Four electrons on a sphere around a monopole

Four electrons move on a continuous sphere of radius R = 0.5 bohr, pierced evenly by one flux quantum (all Landau levels, no Zeeman term). In units of R and ħ²/mR², and with kinetic momenta π, H = Σ½πᵢ² + ΣV over six pairs, with V = 0.5/r along the chord r. E is the lowest level with S = 0, L = 0.

Bounds are rounded outwards (lower ones down, upper ones up). Gaps come from the printed numbers.

Shells l = 1/2, 3/2, 5/2, 7/2, … have energies 0.25, 1.75, 4.25, 7.75, … This symmetry first occurs in the configuration (1/2)⁴, and has 1, 2, 1, 1, 1, 2, 2, … multiplets at kinetic energies 1, 4, 5.5, 6.5, 7, 8, 9, … So r ≤ 2 gives E ≥ 1 + 6 × 0.25 = 2.5.

In Legendre polynomials 1/r = ΣPₖ and r = 4/3 − (4/5)P₁ − (4/21)P₂ − … By exchange symmetry and angular momentum J, that state and the first of some other symmetries have these numbers of pairs.
pair | J | ⟨1/r⟩ = ⟨P₀⟩ + ⟨P₁⟩ + … | ⟨r⟩ | S = 0, L = 0 | S = 1, L = 1 | S = 0, L = 1 | S = 1, L = 2
(1/2)², antisymmetric | 0 | 1 − 1/3 = 2/3 | 8/5 | 3 | 3/2 | 3/2 | 3/2
(1/2)², symmetric | 1 | 1 + 1/9 = 10/9 | 56/45 | 3 | 3/2 | 3/2 | 3/2
(1/2)(3/2), antisymmetric | 1 | 1 + 0 − 1/5 = 4/5 | 48/35 | 0 | 5/4 | 3/2 | 3/4
(1/2)(3/2), antisymmetric | 2 | 1 − 4/15 − 1/25 = 52/75 | 272/175 | 0 | 5/4 | 0 | 7/4
(1/2)(3/2), symmetric | 1 | 1 − 2/9 + 1/5 = 44/45 | 464/315 | 0 | 1/2 | 1/4 | 0
(1/2)(3/2), symmetric | 2 | 1 + 2/5 + 1/25 = 36/25 | 176/175 | 0 | 0 | 5/4 | 1/2
For S = 0, L = 0, first order is 1 + 0.5 × (2.0000 + 3.3333), so E ≤ 3.667. Bazley's V ≥ Π(ΠV⁻¹Π)⁻¹Π, with Π projecting on this configuration, puts 1/⟨r⟩ for ⟨1/r⟩, giving 1 + 0.5 × (1.8750 + 2.4107) ≈ 3.143. The untouched levels start at 4, so E ≥ 3.142.

Projecting V + c on all products under a kinetic cut leaves the others above cut − 6c. For example 1/(V + 3.1) ≈ 0.281 − 0.0303P₁ − 0.0241P₂ − 0.0198P₃ − … Against Rayleigh–Ritz there, relative to the Coulomb shift 2.57:
cut | multiplets | c | lower | upper | gap | time
8 | 6 | 0.7 | 3.452 | 3.592 | 5.4% | 40 ms
12 | 14 | 1.4 | 3.488 | 3.581 | 3.6% | 0.15 s
16.5 | 31 | 2.1 | 3.510 | 3.574 | 2.5% | 0.45 s
22.5 | 64 | 3.1 | 3.521 | 3.572 | 2.0% | 2.6 s
At the last cut c = 0 would give 3.481. Altogether 3.521 ≤ E ≤ 3.572. In the trial state's main configurations, the projected (and trial) state has weight 0.984 (0.979) in (1/2)⁴, 0.013 (0.016) in (1/2)²(3/2)², 0.002 (0.003) in (1/2)²(3/2)(5/2) and 0.001 (0.001) in (1/2)²(5/2)², and its pairs average P₁ ≈ −0.143 (−0.145), P₂ ≈ −0.015 (−0.019) and P₃ ≈ −0.004 (−0.005).

The same method encloses those other symmetries' lowest levels.
symmetry | first in | first order | lowest level | against E
S = 1, L = 1 | (1/2)³(3/2) | 2.5 + 0.5 × (1.0000 + 1.6667 + 1.0000 + 0.8667 + 0.4889) ≈ 5.011 | [4.886, 4.932] | 1.314 to 1.411 above
S = 0, L = 1 | (1/2)³(3/2) | 2.5 + 0.5 × (1.0000 + 1.6667 + 1.2000 + 0.2444 + 1.8000) ≈ 5.456 | [5.251, 5.344] | 1.679 to 1.823 above
S = 1, L = 2 | (1/2)³(3/2) | 2.5 + 0.5 × (1.0000 + 1.6667 + 0.6000 + 1.2133 + 0.7200) ≈ 5.100 | [4.961, 5.014] | 1.389 to 1.493 above